Proving Temple's hypothesis for ¹Σ⁺, ³Σ⁺ and ³Π in OHe⁸⁺ at R = 0.6 bohr

Two electrons move in the continuum around fixed nuclei: O and He are a distance R apart, where R = 0.6. In atomic units Ĥ = h₁ + h₂ + 1/r₁₂, with h = −∇²/2 − 8/r_O − 2/r_He. Energies omit the nuclear repulsion, 16/0.6 ≈ 26.667. The point group is C∞v, of whose rotations about the z axis only multiples of 45° are used to sort the states. In each of the sectors ¹Σ⁺ (totally symmetric), ³Σ⁺ and ³Π (transforming like x), the levels are E₀ ≤ E₁ ≤ …, with each multiplet counted once. How much repulsion must a bound on E₁ keep for Temple's inequality to bound E₀?

Bounds are rounded outwards (lower ones and ρ down, upper ones up). Gaps and widths come from the printed numbers, and the gaps are rounded up.

For a normalized ψ of K symmetrized correlated Gaussians, λ = ⟨Ĥ⟩ is an upper bound and r = (Ĥ − λ)ψ is the residual. If λ < ρ ≤ E₁, then (Ĥ − E₀)(Ĥ − ρ) ≥ 0, which gives Temple's E₀ ≥ λ − ‖r‖²/(ρ − λ). Even with half its kinetic energy, h is certified to stay above −69. So with T the electrons' kinetic energy and any s > 0, Ĥ + c ≥ (T + s)/2 for c = 138 + s/2. Dividing the product by Ĥ + c discounts the residual's short wavelengths, and gives the weighted bound E₀ ≥ λ − μ(ρ + c)/(ρ − λ) for a certified μ ≥ 2⟨r|(T + s)⁻¹|r⟩. Both norms are rounded up far enough to cover the rounding of λ.

The states of h below −4.3 are counted by the eigenvalues above 1 of its Birman–Schwinger kernel. Expanding that in 1300 Sturmians, with a bound on the rest, shows that eigenvalue number 15 is at most 0.892, so there are only 14: 6×σ + 3×π + δ. Gaussian orbitals |i⟩ approximate those, and 6×σ + 3×π + δ more, marked °, allow for correlation. Bounds on their residuals prove h ≥ Σ eᵢ|i⟩⟨i| − 4.3(1 − P), where P projects on all 28. These are the main ones used below, with their radius about the centre of charge, their mean inverse distance from each kind of centre (which shows where they sit) and their e:

orbital | √⟨r²⟩ | ⟨1/r_O⟩ | ⟨1/r_He⟩ | e
1σ | 0.245 | 7.99 | 1.69 | −35.356
2σ | 0.580 | 2.15 | 3.06 | −13.155
1π | 0.638 | 2.11 | 1.43 | −10.721
3σ | 0.789 | 2.10 | 1.02 | −9.995
4σ | 1.0 | 1.30 | 1.53 | −6.119
5σ | 1.3 | 1.01 | 1.18 | −5.643
2π | 1.1 | 1.11 | 1.16 | −5.624
3π | 1.5 | 0.99 | 0.78 | −5.017
6σ | 1.7 | 0.97 | 0.62 | −4.738
7σ° | 1.1 | 1.63 | 1.66 | −2.424
4π° | 1.2 | 1.61 | 1.05 | −1.760
8σ° | 1.1 | 1.79 | 2.02 | −1.387
9σ° | 1.0 | 1.73 | 2.92 | −0.888
5π° | 0.77 | 2.26 | 1.79 | −0.494
6π° | 0.42 | 5.55 | 1.66 | 15.934
11σ° | 0.41 | 5.83 | 2.21 | 16.112
12σ° | 0.37 | 13.04 | 1.63 | 26.718

Without repulsion a configuration has its bare energy, the sum of its e. A state with an electron outside P is only known to lie above −35.356 − 4.3 = −39.656, a ceiling on every bound from these orbitals. Bazley's projection restores part of the repulsion: by Cauchy–Schwarz, 1/r₁₂ is at least the operator that is (Q r₁₂ Q)⁻¹ on a set Q of configurations and 0 elsewhere, so that replacement lowers every level. A bound is set either by an eigenvalue of the matrix inside Q or by something left outside. Q starts from the lowest two configurations. Each later step adds the lowest one outside if that holds the bound down, and otherwise the one that gains most at that step. The first few give a certificate: with their bare energies D on a diagonal and a rounded matrix M ≥ Q r₁₂ Q, completing squares in D + M⁻¹ − x leaves as many negative ones as there are eigenvalues below x. That is done with the exact M⁻¹ and shown rounded, without terms under 0.0005, and rounding M and x can leave it a little below the table's row for the same configurations. The conclusions use each table's last row, and not these short certificates. Each table also shows how far below λ the two bounds on E₀ fall with that ρ, rounded up.

¹Σ⁺ has 12·13/2 (σ⊗σ) + 6·7/2 (π⊗π) + 2·3/2 (δ⊗δ) = 102 configurations. With K = 128 (4.7 s), λ = −65.8705068, ‖r‖² = 20.3, s = 50, c = 163 and μ = 5.52×10⁻⁶.

added to Q | its bare energy | ρ set by | ρ | ρ − λ | Temple gap | weighted gap
nothing |  | 1σ 2σ | −48.52 | 17.3505068 | 1.17 | 0.0000365
(1σ)² | −35.356 − 35.356 = −70.712 | 1σ 2σ | −48.52 | 17.3505068 | 1.17 | 0.0000365
1σ 2σ | −35.356 − 13.155 = −48.511 | Q's matrix | −46.87 | 19.0005068 | 1.07 | 0.0000338
1σ 5σ | −35.356 − 5.643 = −40.999 | Q's matrix | −46.82 | 19.0505068 | 1.07 | 0.0000337
1σ 7σ° | −35.356 − 2.424 = −37.780 | Q's matrix | −46.78 | 19.0905068 | 1.07 | 0.0000337
1σ 4σ | −35.356 − 6.119 = −41.475 | Q's matrix | −46.72 | 19.1505068 | 1.07 | 0.0000336
1σ 11σ° | −35.356 + 16.112 = −19.244 | Q's matrix | −46.66 | 19.2105068 | 1.06 | 0.0000335
all 102 |  | Q's matrix | −46.52 | 19.3505068 | 1.05 | 0.0000333

Dropping the repulsion already gives ρ > λ. For the first three, with x = −46.824:

rows of M | rows of M⁻¹, to four decimals | diagonal of D + M⁻¹ − x
0.275  −0.051  −0.020 | 3.7038  0.3271  0.0929 | −20.1842
−0.051  0.619  −0.146 | 0.3271  1.6880  0.1930 | 0.0010
−0.020  −0.146  1.311 | 0.0929  0.1930  0.7857 | 6.6107

The quadratic form is about −20.184(v₁ − 0.016v₂ − 0.005v₃)² + 6.611(v₃ + 0.029v₂)² + 0.0006v₂². Outside Q nothing is below 1σ 3σ at −45.351, so E₁ ≥ −46.824, against the table's −46.82.

³Σ⁺ has 12·11/2 (σ⊗σ) + 6·5/2 (π⊗π) + 2·1/2 (δ⊗δ) = 82 configurations. With K = 256 (17 s), λ = −46.746849, ‖r‖² = 16.1, s = 50, c = 163 and μ = 1.63×10⁻⁵.

added to Q | its bare energy | ρ set by | ρ | ρ − λ | Temple gap | weighted gap
nothing |  | 1σ 3σ | −45.36 | 1.386849 | 11.7 | 0.001383
1σ 2σ | −35.356 − 13.155 = −48.511 | 1σ 3σ | −45.36 | 1.386849 | 11.7 | 0.001383
1σ 3σ | −35.356 − 9.995 = −45.351 | Q's matrix | −43.96 | 2.786849 | 5.78 | 0.000697
1σ 6σ | −35.356 − 4.738 = −40.094 | Q's matrix | −43.91 | 2.836849 | 5.68 | 0.000685
1σ 8σ° | −35.356 − 1.387 = −36.743 | Q's matrix | −43.87 | 2.876849 | 5.60 | 0.000675
1σ 9σ° | −35.356 − 0.888 = −36.244 | Q's matrix | −43.84 | 2.906849 | 5.54 | 0.000669
1σ 12σ° | −35.356 + 26.718 = −8.638 | Q's matrix | −43.82 | 2.926849 | 5.51 | 0.000664
all 82 |  | Q's matrix | −43.76 | 2.986849 | 5.40 | 0.000651

Dropping the repulsion already gives ρ > λ. For the first three, with x = −43.907:

rows of M | rows of M⁻¹, to four decimals | diagonal of D + M⁻¹ − x
0.651  −0.041  −0.009 | 1.5423  0.0941  0.0217 | −3.0617
−0.041  0.719  −0.202 | 0.0941  1.4508  0.1942 | 0.0068
−0.009  −0.202  1.513 | 0.0217  0.1942  0.6870 | 4.5000

The quadratic form is about 4.500(v₃ + 0.005v₁ + 0.043v₂)² − 3.062(v₁ − 0.030v₂)² + 0.0012v₂². Outside Q nothing is below 1σ 4σ at −41.475, so E₁ ≥ −43.907.

³Π has 12·6 (σ⊗π) + 6·2 (π⊗δ) = 84 configurations. With K = 128 (8.6 s), λ = −44.24581, ‖r‖² = 28.8, s = 50, c = 163 and μ = 7.89×10⁻⁵. This ψ also reaches ³Φ, which Bazley's bound puts above −39.656.

added to Q | its bare energy | ρ set by | ρ | ρ − λ | Temple gap | weighted gap
nothing |  | 1σ 2π | −40.98 | 3.26581 | 8.82 | 0.00295
1σ 1π | −35.356 − 10.721 = −46.077 | 1σ 2π | −40.98 | 3.26581 | 8.82 | 0.00295
1σ 2π | −35.356 − 5.624 = −40.980 | 1σ 3π | −40.38 | 3.86581 | 7.45 | 0.00251
1σ 3π | −35.356 − 5.017 = −40.373 | Q's matrix | −40.07 | 4.17581 | 6.90 | 0.00233
1σ 5π° | −35.356 − 0.494 = −35.850 | Q's matrix | −40.01 | 4.23581 | 6.80 | 0.00230
1σ 4π° | −35.356 − 1.760 = −37.116 | Q's matrix | −39.98 | 4.26581 | 6.76 | 0.00228
1σ 6π° | −35.356 + 15.934 = −19.422 | Q's matrix | −39.98 | 4.26581 | 6.76 | 0.00228
all 84 |  | Q's matrix | −39.97 | 4.27581 | 6.74 | 0.00228

Dropping the repulsion already gives ρ > λ. For the first three, with x = −40.064:

rows of M | rows of M⁻¹, to four decimals | diagonal of D + M⁻¹ − x
0.637  −0.080  −0.173 | 1.6376  0.1059  0.2006 | −4.3754
−0.080  1.103  0.071 | 0.1059  0.9165  −0.0340 | 0.0005
−0.173  0.071  1.375 | 0.2006  −0.0340  0.7543 | 0.4453

The quadratic form is about −4.375(v₁ − 0.024v₂ − 0.046v₃)² + 0.454(v₃ − 0.064v₂)² + 0.0012v₂². Outside Q nothing is below the ceiling at −39.656, so E₁ ≥ −40.064.

Below, E₀ is enclosed by λ and the smallest gap. Separate Ritz calculations bound E₁ from above. The width of E₀'s enclosure is given relative to the ionization energy (the ion's ground energy, from a separate trial function, less this level's upper bound: −35.353 + 65.870 = 30.517 for ¹Σ⁺, −35.353 + 46.746 = 11.393 for ³Σ⁺, −35.353 + 44.245 = 8.892 for ³Π).

sector | leading configurations of E₀ → E₁ (uncertified) | E₀ | width | E₁ | E₁ − E₀
¹Σ⁺ | (1σ)² (over 99%) → 1σ 2σ (98%) | [−65.8705401, −65.8705068] | 0.00011% | [−46.52, −46.438] | [19.350, 19.433]
³Σ⁺ | 1σ 2σ (99%) → 1σ 3σ (99%) | [−46.747500, −46.746849] | 0.0057% | [−43.76, −43.733] | [2.986, 3.015]
³Π | 1σ 1π (99%) → 1σ 2π (over 99%) | [−44.24809, −44.24581] | 0.026% | [−39.97, −39.900] | [4.275, 4.349]

The second Ritz value of ψ's Gaussians, −46.125 in ¹Σ⁺ and −39.647 in ³Π, is above E₁ and would be a false ρ. The lowest triplet is ³Σ⁺, as the same methods give ³Π ≥ −44.24809, ³Δ ≥ −39.663 and at least −39.656 in every other sector.